Density-matrix bounds for cyanogen (NCCN) as N1–C1–C2 bends, (4e, 4o)

The model geometry is linear, with these bond lengths in Å: C1–N1, C2–N2 1.15; C1–C2 1.38. From there the angle N1–C1–C2 is set to θ = 90°, 105°, 120°, 135°, 150°, 165° and 180°, the two arms turning rigidly. At each point H is the Coulomb Hamiltonian of 4 electrons in the 4 natural orbitals of a ¹A′ CASSCF/cc-pVDZ solution, with 11 inner orbitals (11 a′) kept full. This finite model is defined by its integrals in double precision, and its lower bounds say nothing about the continuum.

Orbitals at 165° (Cs labels; main atomic weights):
1 (a″): π(C–N, C–C); C1 2p 31%, C2 2p 30%, N1 2p 20%
2 (a″): π(C–N); N2 2p 32%, N1 2p 32%, C2 2p 18%
3 (a″): π*(C–N); C 2p 39%, N2 2p 31%, N1 2p 30%
4 (a″): π*(C–N, C–C); N 2p 36%, C1 2p 32%, C2 2p 31%

E(θ) is H's lowest singlet eigenvalue, in millihartree (mEh) from −184.600 hartree. The correlation energy will mean its depth below the restricted Hartree–Fock solution of H that is reached from Φ, the closed-shell determinant of these orbitals with most weight in that state. How do the lower bounds hold up along this path, and do MP2 or coupled cluster fall below them?

Energy bounds are rounded outwards (lower ones down, upper ones up), and MP2, CCSD and CCSD(T) energies towards E. The bounds' gaps, and the percentages that follow, come from the printed numbers, and are rounded up where marked ≤.

⟨H⟩ is linear in the one- and two-electron density matrices (the moments), so its minimum under conditions that every state obeys is a lower bound, here certified in interval arithmetic. The minimizing moments are called the optimum. With annihilators a, occupations n = a†a and their total N, ⟨B†B⟩ ≥ 0 for any linear combination B of monomials aa (D), a†a† (Q) or a†a (G). For aaa (T1) or a†aa (T2), the three-electron terms cancel in ⟨B†B + BB†⟩ ≥ 0. The moments are spin-invariant, and obey the sum rules ⟨X(N − 4)⟩ = ⟨XS_z⟩ = 0 for X = 1 or a†a.

Full CI gives the trial state Ψ (¹A′), which is numerically exact, so the gaps below are the lower bounds' own slack.
θ | natural occupations | weight of Φ | correlation energy | E ≤
90° | 1.96 1.93 0.08 0.04 | 0.94 | 54.7 | 44.516
105° | 1.95 1.92 0.08 0.04 | 0.94 | 56.3 | 15.552
120° | 1.95 1.92 0.09 0.04 | 0.94 | 57.6 | −11.818
135° | 1.95 1.92 0.09 0.04 | 0.94 | 58.4 | −33.940
150° | 1.95 1.92 0.09 0.04 | 0.93 | 58.9 | −49.906
165° | 1.95 1.92 0.09 0.04 | 0.93 | 59.1 | −59.570
180° | 1.95 1.92 0.09 0.04 | 0.93 | 59.1 | −62.817

Lower bounds, with each gap as a share of the correlation energy:
θ | DQ | DQG | DQG+T1 | DQG+T1+T2
90° | 27.51 (31%) | 43.794 (1.3%) | 44.509 (0.013%) | 44.515 (≤ 0.0019%)
105° | −3.55 (34%) | 14.770 (1.4%) | 15.544 (0.014%) | 15.551 (≤ 0.0018%)
120° | −32.5 (36%) | −12.645 (1.4%) | −11.828 (0.017%) | −11.819 (≤ 0.0018%)
135° | −55.8 (37%) | −34.799 (1.5%) | −33.952 (0.021%) | −33.941 (≤ 0.0018%)
150° | −72.5 (38%) | −50.789 (1.5%) | −49.919 (0.022%) | −49.907 (≤ 0.0017%)
165° | −82.6 (39%) | −60.467 (1.5%) | −59.584 (0.024%) | −59.571 (≤ 0.0017%)
180° | −86.0 (39%) | −63.719 (1.5%) | −62.831 (0.024%) | −62.818 (≤ 0.0017%)
mean seconds | 0.01 | 0.02 | 0.03 | 0.07

Next is the DQG optimum, uncertified. An eigenvalue is the least value of a condition's mean square over B with coefficients of norm 1 (– if above −10⁻⁵).
θ | DQG gap | largest difference from Ψ's occupations | T1 eigenvalue | T2 eigenvalue | gap closed by T1
90° | 0.722 | 0.0018 | −0.0030 | −0.0050 | 99.0%
105° | 0.782 | 0.0023 | −0.0034 | −0.0057 | 99%
120° | 0.827 | 0.0025 | −0.0036 | −0.0060 | 99%
135° | 0.859 | 0.0026 | −0.0037 | −0.0062 | 99%
150° | 0.883 | 0.0027 | −0.0038 | −0.0064 | 99%
165° | 0.897 | 0.0028 | −0.0039 | −0.0065 | 98%
180° | 0.902 | 0.0028 | −0.0039 | −0.0065 | 98%

At 90°, Ψ has the leading weights |2200⟩ 0.942, |2020⟩ 0.022, |1111⟩ 0.020 (digits are occupations of that point's natural orbitals, in order). The DQG optimum violates T1, for example on orbitals 1 [π(C–N, C–C)], 2 [π(C2–N2)] and 3 [π*(C–N)]. Take B₁ = a₃↑a₂↓a₁↑ and B₂ = a₃↓a₂↑a₁↑ (braces are anticommutators).
rounded mean of | Ψ | DQG
{B₁†, B₁} = n₁↑n₂↓n₃↑ + (1−n₁↑)(1−n₂↓)(1−n₃↑) = 1 − n₁↑ − n₂↓ − n₃↑ + n₁↑n₂↓ + n₁↑n₃↑ + n₂↓n₃↑ | 0.0082 | 0.0036
{B₂†, B₂} = n₁↑n₂↑n₃↓ + (1−n₁↑)(1−n₂↑)(1−n₃↓) | 0.0004 | 0.0001
{B₁†, B₂} = [n₁↑ + (1−n₁↑)]a†₂↓a†₃↑a₃↓a₂↑ = a†₂↓a†₃↑a₃↓a₂↑ | 0.0017 | 0.0030
In the last column the cross term's size exceeds the Cauchy–Schwarz limit √(0.0036×0.0001) = 0.0006. For B = B₁ − B₂, ⟨B†B + BB†⟩ = 0.0036 + 0.0001 − 2×0.0030 = −0.0023, against 0.0052 in Ψ. Alone, this 2×2 block gives E ≥ 43.940, closing 20% of the gap.

At 165°, Ψ has the leading weights |2200⟩ 0.934, |1111⟩ 0.027, |2020⟩ 0.022. The DQG optimum violates T1, for example on orbitals 1 [π(C–N, C–C)], 2 [π(C–N)] and 4 [π*(C–N, C–C)]. Take B₁ = a₄↑a₂↑a₁↓ and B₂ = a₄↓a₂↑a₁↑.
rounded mean of | Ψ | DQG
{B₁†, B₁} = n₁↓n₂↑n₄↑ + (1−n₁↓)(1−n₂↑)(1−n₄↑) = 1 − n₁↓ − n₂↑ − n₄↑ + n₁↓n₂↑ + n₁↓n₄↑ + n₂↑n₄↑ | 0.0104 | 0.0042
{B₂†, B₂} = n₁↑n₂↑n₄↓ + (1−n₁↑)(1−n₂↑)(1−n₄↓) | 0.0007 | 0.0000
{B₁†, B₂} = [n₂↑ + (1−n₂↑)]a†₁↓a†₄↑a₄↓a₁↑ = a†₁↓a†₄↑a₄↓a₁↑ | 0.0027 | 0.0042
For B = B₁ − B₂, the last column gives ⟨B†B + BB†⟩ = 0.0042 + 0.0000 − 2×0.0042 = −0.0042, against 0.0057 in Ψ. Alone, this 2×2 block gives E ≥ −60.097, closing 41% of the gap.

MP2, CCSD (iterated from the CISD amplitudes) and CCSD(T) are floating-point values for the same H, on the restricted Hartree–Fock solution that Φ relaxes to.
θ | HOMO–LUMO gap (hartree) | MP2 | CCSD | CCSD(T)
90° | 0.66 | 68.0 | 44.635 | 44.551
105° | 0.65 | 39.9 | 15.674 | 15.588
120° | 0.64 | 13.1 | −11.690 | −11.781
135° | 0.64 | −8.6 | −33.807 | −33.901
150° | 0.63 | −24.3 | −49.771 | −49.867
165° | 0.63 | −33.9 | −59.434 | −59.530
180° | 0.63 | −37.1 | −62.680 | −62.777
All the values shown lie above the upper bounds, and so above E.

One point's lower bound and another's upper bound enclose E(90°) − E(180°), which the trial energies put at 107.333.
conditions | at least | at most | width over that
DQG | 43.794 − (−62.817) = 106.611 | 44.516 − (−63.719) = 108.235 | 1.5%
DQG+T1 | 44.509 − (−62.817) = 107.326 | 44.516 − (−62.831) = 107.347 | 0.020%
DQG+T1+T2 | 44.515 − (−62.817) = 107.332 | 44.516 − (−62.818) = 107.334 | 0.0019%
DQG proves that 180° is the lowest of these points in this orbital space, whereas DQ cannot rule out 150° or 165°.